Magnetization curves of an Ising model on the bcc lattice, with J₁, J₂ and J₃

The infinite bcc lattice consists of the integer points (x, y, z) with all three coordinates even or all odd, with metric R² = x² + y² + z². Each site has a spin σ = ±1, and H = Σ J σᵢσⱼ, counting each pair once, with couplings labelled by symmetry class.

class | R² | example | pairs per site
1 | 3 | (0,0,0) to (1,1,1) | 4
2 | 4 | (0,0,0) to (2,0,0) | 3
3 | 8 | (0,0,0) to (2,2,0) | 6

Bound the least energy per site E₀ at each magnetization M from 0 to 1, for (J₁, J₂, J₃) = (5, −4, 2), (4, 2, −1), (−4, 1, 2) and (6, 5, 1).

With spatial averages M = ⟨σ⟩ and C = ⟨σᵢσⱼ⟩, the energy per site is E = 4J₁C₁ + 3J₂C₂ + 6J₃C₃. An inequality that holds in every state of a small cluster can be averaged over all the cluster's symmetry images. That makes it a linear constraint on these moments in any configuration, periodic or not. Below, a, b, c, … are the values on a cluster's sites, in order, and brackets give the classes of their pairs. Coexisting domains of two structures attain the chord between their points (M, E). Kanamori's method proves a chord to be E₀ by writing E minus the chord as a sum of nonnegative terms.

For (5, −4, 2), E = 20C₁ − 12C₂ + 12C₃. A search of periodic cells suggests these structures, with moments (M, C₁, C₂, C₃):
I: σ = −1 only where x ≡ 0 mod 2 (2-site cell, B2 order); (0, −1, 1, 1); E = −20
II: σ = −1 only where z ≡ 0 mod 3 (3-site cell, C11b order); (1/3, −1/3, 5/9, 1/9); E = −12
III: σ = +1 everywhere; (1, 1, 1, 1); E = 20

On the pair a (0,0,0), b (1,1,1) [in class 1], L₁ = ⟨(1−a)(1−b)⟩ = 1 − 2M + C₁ ≥ 0.
On the right triangle a (0,0,0), b (2,0,0), c (0,2,0) [ab, ac in class 2; bc in 3], ⟨(b+c−a)²⟩ = 3 − 4C₂ + 2C₃ ≥ 1, as the sum is odd, so L₂ = 1 − 2C₂ + C₃ ≥ 0.
On the rhombus a (1,−1,−1), b (0,0,0), c (2,0,0), d (1,1,1) [ab, ac, bd, cd in 1; bc in 2; ad in 3], ⟨(a+b+c+d−1)²⟩ = 5 − 8M + 8C₁ + 2C₂ + 2C₃ ≥ 1, so L₃ = 2 − 4M + 4C₁ + C₂ + C₃ ≥ 0.
Chord I–II is exact, as E − (24M − 20) = 4L₁ + 8L₂ + 4L₃ ≥ 0.
On the tetrahedron a (0,0,0), b (2,0,0), c (0,2,0), d (0,0,2) [ab, ac, ad in 2; bc, bd, cd in 3], ⟨(b+c+d−a−1)²⟩ = 5 − 4M − 6C₂ + 6C₃ ≥ 1, so L₄ = 2 − 2M − 3C₂ + 3C₃ ≥ 0.
Chord II–III is exact, as E − (48M − 28) = 20L₁ + 4L₄ ≥ 0.

So in a field, with energy E − hM, M = 0 for 0 < h < 24, M = 1/3 for 24 < h < 48 and M = 1 for h > 48. A linear program at fixed M also bounds E₀, starting from the range that the one-site moment leaves each term alone (Fréchet's inequalities). The table gives its bound at the M of I and II as larger clusters are admitted, and the worst gap there, relative to the 20 by which I beats a random arrangement with the same M, which has E = 0.

M | 0 | 1/3 | gap
each term alone (Fréchet) | −44 | −68/3 | 120%
plus L on ≤ 3 sites | −32 | −44/3 | 60%
plus L on ≤ 4 sites | −20 | −12 | 0

For (4, 2, −1), E = 16C₁ + 6C₂ − 6C₃. The candidates are:
I: M = 0, E = −16
IV: σ = −1 only where x + y + z ≡ 0 mod 4 (4-site cell, D0₃ order); (1/2, 0, 0, 1); E = −6
III: M = 1, E = 16

On the tetrahedron a (0,0,0), b (2,0,0), c (1,−1,1), d (1,1,1) [ac, ad, bc, bd in 1; ab, cd in 2], ⟨(a+b+c+d−1)²⟩ = 5 − 8M + 8C₁ + 4C₂ ≥ 1, so L₅ = 1 − 2M + 2C₁ + C₂ ≥ 0.
Chord I–IV is exact, as E − (20M − 16) = 4L₁ + 6L₅ + 6(1 − C₃) ≥ 0.
On (0,0,0), (2,0,0) [in class 2], L₆ = ⟨(1−a)(1−b)⟩ = 1 − 2M + C₂ ≥ 0.
Chord IV–III is exact, as E − (44M − 28) = 16L₁ + 6L₆ + 6(1 − C₃) ≥ 0.
So M = 0 for 0 < h < 20, M = 1/2 for 20 < h < 44 and M = 1 for h > 44. At M = 0 the linear program's bound, with Fréchet's inequalities always kept, drops from −16 to −20 without L₅. No other single L matters there.

For (−4, 1, 2), E = −16C₁ + 3C₂ + 12C₃. The candidates are:
V: σ = −1 only where x − z ≡ 0, 2 mod 8 (4-site cell); (0, 1/2, 1/3, 0); E = −7
VI: σ = −1 only where x − z ≡ 0 mod 3 (3-site cell); (1/3, 1/3, 1/9, −1/9); E = −19/3
III: M = 1, E = −1

On the centred tetrahedron a (0,0,0), b (2,2,0), c (1,1,1), d (2,0,2), e (0,2,2) [ac, bc, cd, ce in 1; ab, ad, ae, bd, be, de in 3], ⟨(a+b−c+d+e)²⟩ = 5 − 8C₁ + 12C₃ ≥ 1, so L₇ = 1 − 2C₁ + 3C₃ ≥ 0.
On the sites of L₇, ⟨(a+b−2c+d+e−1)²⟩ = 9 − 4M − 16C₁ + 12C₃ ≥ 1, so L₈ = 2 − M − 4C₁ + 3C₃ ≥ 0.
On a (1,1,−1), b (0,0,0), c (2,0,0), d (0,2,0), e (2,2,0), f (1,−1,1), g (−1,1,1), k (1,1,1), l (0,0,2), m (2,0,2), o (0,2,2), p (2,2,2), add these lines, whose means follow the arrows:
  −(ac + ad + ae + cf + dg + fl + fm + gl + go) − 2(ck + dk + ek + kl + km + ko) − 4bk − 5(ab + bf + bg) → −40C₁
  2(ak + bc + bd + bl + fk + gk) + ce + cm + de + do + lm + lo → 18C₂
  4(af + ag + fg) + 2(be + bm + bo) + cd + cl + dl + em + eo + mo → 24C₃
  3(ap + fp + gp) − (al + am + ao + cg + df + ef + eg + fo + gm) → 0, in a further class 4, with R² = 11
  co + dm + el − 3bp → 0, in a further class 5, with R² = 12
Over 2¹² states the least sum is −14, so L₉ = 7 − 20C₁ + 9C₂ + 12C₃ ≥ 0.
Chord V–VI is exact, as E − (2M − 7) = (2/3)L₇ + 2L₈ + (1/3)L₉ ≥ 0.
On the tetrahedron a (2,0,0), b (0,2,0), c (1,1,1), d (0,0,2) [ac, bc, cd in 1; ab, ad, bd in 3], ⟨(a+b−c+d−1)²⟩ = 5 − 4M − 6C₁ + 6C₃ ≥ 1, so L₁₀ = 2 − 2M − 3C₁ + 3C₃ ≥ 0.
On the octahedron a (1,1,−1), b (0,0,0), c (2,0,0), d (0,2,0), e (2,2,0), f (1,1,1) [ab, ac, ad, ae, bf, cf, df, ef in 1; af, bc, bd, ce, de in 2; be, cd in 3], ⟨(b+c+d+e−a−f−1)²⟩ = 7 − 4M − 16C₁ + 10C₂ + 4C₃ ≥ 1, so L₁₁ = 3 − 2M − 8C₁ + 5C₂ + 2C₃ ≥ 0.
Chord VI–III is exact, as E − (8M − 9) = (2/5)L₈ + (16/5)L₁₀ + (3/5)L₁₁ ≥ 0.
So M = 0 for 0 < h < 2, M = 1/3 for 2 < h < 8 and M = 1 for h > 8. At M = 0 the linear program's bound drops from −7 to −15/2 without L₇, −23/3 without L₈ and −37/5 without L₉. No other single L matters there.

For (6, 5, 1), E = 24C₁ + 15C₂ + 6C₃. The candidates are:
VII: σ = −1 only where x + y + z ≡ 0, 1 mod 4 (4-site cell, B32 order); (0, 0, −1, 1); E = −9
VIII: σ = −1 only where x + y + z ≡ 0 mod 3 (3-site cell); (1/3, 0, −1/3, 1/3); E = −3
IX: σ = −1 only at (0,0,0), (2,2,0), (−1,3,1), (0,−2,2), (−2,0,2), (1,1,3), with periods (4,4,0), (4,0,4), (0,4,4) (32-site cell); (5/8, 1/4, 1/4, 1/2); E = 51/4
X: σ = −1 only where x − 4y + z ≡ 0 mod 12 (6-site cell); (2/3, 1/3, 1/3, 4/9); E = 47/3
XI: σ = −1 only at (0,0,0), with periods (2,2,2), (2,−2,2), (−2,2,2) (8-site cell); (3/4, 1/2, 1/2, 1/2); E = 45/2
III: M = 1, E = 45

On the sites of L₁₁, ⟨(a+b+c+d+e+f−1)²⟩ = 7 − 12M + 16C₁ + 10C₂ + 4C₃ ≥ 1, so L₁₂ = 3 − 6M + 8C₁ + 5C₂ + 2C₃ ≥ 0.
Chord VII–VIII is exact, as E − (18M − 9) = 3L₁₂ ≥ 0.
On the sites of L₁₁, ⟨(a+b+c+d+e+f−3)²⟩ = 15 − 36M + 16C₁ + 10C₂ + 4C₃ ≥ 1, so L₁₃ = 7 − 18M + 8C₁ + 5C₂ + 2C₃ ≥ 0.
Chord VIII–IX is exact, as E − (54M − 21) = 3L₁₃ ≥ 0.
On a (0,0,0), b (2,0,0), c (0,2,0), d (2,2,0), e (1,−1,1), f (−1,1,1), g (1,1,1), k (3,1,1), l (1,3,1), m (0,0,2), o (2,0,2), p (0,2,2), r (2,2,2), add:
  −5(e + f + k + l) − 6(a + b + c + d + m + o + p + r) − 8g → −76M
  ae + af + ag + be + bg + bk + cf + cg + cl + dg + dk + dl + em + eo + fm + fp + gm + go + gp + gr + ko + kr + lp + lr → 24C₁
  ab + ac + am + bd + bo + cd + cp + dr + eg + fg + gk + gl + mo + mp + or + pr → 16C₂
  ao + ap + bm + br + cm + cr + do + dp + ef + ek + fl + kl → 12C₃
Over 2¹³ states the least sum is −32, so L₁₄ = 8 − 19M + 6C₁ + 4C₂ + 3C₃ ≥ 0.
Chord IX–X is not proved: E − (70M − 343/11) = (96/11)L₁ + (56/11)L₆ + (9/11)L₁₃ + (16/11)L₁₄ ≥ 0 falls 2/11 short, at moments (7/11, 3/11, 3/11, 5/11) for which no structure was found.
On a (1,1,−1), b (0,0,0), c (2,0,0), d (0,2,0), e (2,2,0), f (1,−1,1), g (−1,1,1), k (1,1,1), l (3,1,1), m (1,3,1), o (0,0,2), p (2,0,2), r (0,2,2), s (2,2,2), t (1,1,3), add:
  −7(a + f + g + l + m + t) − 8(b + c + d + e + o + p + r + s) − 10k → −116M
  ab + ac + ad + ae + bf + bg + bk + cf + ck + cl + dg + dk + dm + ek + el + em + fo + fp + go + gr + ko + kp + kr + ks + lp + ls + mr + ms + ot + pt + rt + st → 32C₁
  ak + bc + bd + bo + ce + cp + de + dr + es + fk + gk + kl + km + kt + op + or + ps + rs → 18C₂
  af + ag + al + am + be + bp + br + cd + co + cs + do + ds + ep + er + fg + fl + ft + gm + gt + lm + lt + mt + os + pr → 24C₃
Over 2¹⁵ states the least sum is −50, so L₁₅ = 25 − 58M + 16C₁ + 9C₂ + 12C₃ ≥ 0.
Chord X–XI is exact, as E − (82M − 39) = 16L₁ + (21/2)L₆ + (1/2)L₁₅ ≥ 0.
On (0,0,0), (2,2,0) [in class 3], L₁₆ = ⟨(1−a)(1−b)⟩ = 1 − 2M + C₃ ≥ 0.
Chord XI–III is exact, as E − (90M − 45) = 24L₁ + 15L₆ + 6L₁₆ ≥ 0.
So M = 0 for 0 < h < 18, M = 1/3 for 18 < h < 54, M = 3/4 for 82 < h < 90 and M = 1 for h > 90. This leaves out the structures next to an unproved chord. At M = 0 the linear program's bound drops from −9 to −83/5 without L₁₂. No other single L matters there.

The searches whose results were kept took 1 s.